A nonomino in the magnetic field B = 2

· ■ · ·
■ ■ ■ ■
■ ■ · ·
■ ■ · ·

These unit squares have the origin at the picture's lower left corner. Bound the lowest eigenvalue λ₁ of the continuum (−i∇ − A)², with curl A = B and hard walls.

Bounds, including that on |A|, are rounded outwards (lower ones down, upper ones up). Percentages come from the printed bounds.

The flux is 2×9/2π = 2.86 quanta. Take A = B(0.1x − 0.5y + 0.9, 0.5x − 0.1y − 0.7).

hull corner | A/B | squared
(0, 0) | (0.9, −0.7) | 1.3
(2, 0) | (1.1, 0.3) | 1.3
(4, 2) | (0.3, 1.1) | 1.3
(4, 3) | (−0.2, 1) | 1.04
(2, 4) | (−0.9, −0.1) | 0.82
(1, 4) | (−1, −0.6) | 1.36
(0, 3) | (−0.6, −1) | 1.36

So |A| ≤ 1.17B, and by the triangle inequality no √λₙ moves faster than 1.17 per unit of B. If the bound so carried for level n exceeds Ritz value n − 1, Lehmann–Goerisch restores tight lower bounds below n. Each step thus spends at least one level. At B = 0, where Lehmann–Goerisch starts the chain from Liu's bound on a higher level, 3.3660 ≤ λ₁ ≤ 3.3663. Each row carries one bound to the next field, checks it against the Ritz value below it, and encloses λ₁ there.

at the old B | new B | carried bound | Ritz | λ₁
λ₂₁ ≥ 41.06 | 0.1 | (√41.06 − 0.117)² ≥ 39.57 | λ₂₀ ≤ 38.68 | 3.366 to 3.368
λ₁₉ ≥ 38.15 | 0.18 | (√38.15 − 0.0936)² ≥ 37.00 | λ₁₈ ≤ 36.25 | 3.369 to 3.370
λ₁₈ ≥ 35.94 | 0.36 | (√35.94 − 0.2106)² ≥ 33.45 | λ₁₇ ≤ 32.93 | 3.378 to 3.379
λ₁₇ ≥ 32.66 | 0.42 | (√32.66 − 0.0702)² ≥ 31.86 | λ₁₆ ≤ 31.48 | 3.382 to 3.383
λ₁₆ ≥ 31.17 | 0.6 | (√31.17 − 0.2106)² ≥ 28.86 | λ₁₅ ≤ 28.59 | 3.399 to 3.400
λ₁₄ ≥ 28.04 | 0.8 | (√28.04 − 0.234)² ≥ 25.61 | λ₁₃ ≤ 25.21 | 3.425 to 3.427
λ₁₃ ≥ 25.04 | 0.84 | (√25.04 − 0.0468)² ≥ 24.57 | λ₁₂ ≤ 24.35 | 3.431 to 3.433
λ₁₂ ≥ 24.13 | 0.96 | (√24.13 − 0.1404)² ≥ 22.77 | λ₁₁ ≤ 22.45 | 3.451 to 3.453
λ₁₁ ≥ 22.32 | 1.08 | (√22.32 − 0.1404)² ≥ 21.01 | λ₁₀ ≤ 20.89 | 3.474 to 3.475
λ₁₀ ≥ 20.78 | 1.32 | (√20.78 − 0.2808)² ≥ 18.29 | λ₉ ≤ 18.17 | 3.527 to 3.529
λ₉ ≥ 18.08 | 1.42 | (√18.08 − 0.117)² ≥ 17.09 | λ₈ ≤ 16.83 | 3.553 to 3.554
λ₈ ≥ 16.79 | 1.58 | (√16.79 − 0.1872)² ≥ 15.29 | λ₇ ≤ 15.04 | 3.597 to 3.598
λ₇ ≥ 14.95 | 1.76 | (√14.95 − 0.2106)² ≥ 13.36 | λ₆ ≤ 13.25 | 3.652 to 3.653
λ₆ ≥ 13.15 | 1.88 | (√13.15 − 0.1404)² ≥ 12.15 | λ₅ ≤ 12.08 | 3.692 to 3.693
λ₅ ≥ 12.02 | 1.94 | (√12.02 − 0.0702)² ≥ 11.53 | λ₄ ≤ 11.39 | 3.712 to 3.714
λ₄ ≥ 11.34 | 2 | (√11.34 − 0.0702)² ≥ 10.87 | λ₃ ≤ 8.897 | 3.73426 to 3.73462

After 16 steps with 1281 quintic functions (6.7 s), 3.73426 ≤ λ₁ ≤ 3.73462, a width of 0.098% of the magnetic shift, which is about 3.73462 − 3.3660 = 0.36862. Also 5.976 ≤ λ₂ ≤ 5.978 and 8.890 ≤ λ₃ ≤ 8.897. The Landau bound λ₁ ≥ B reaches 54% of λ₁, and the diamagnetic bound, which is the field-free 3.3660, reaches 90%. Uncertified, the field-free state has the position covariance C ≈ [0.148, 0.036; 0.036, 0.346], so its shift B² det C/tr C ≈ 0.404 in the best linear gauge is 1.10 times the true one.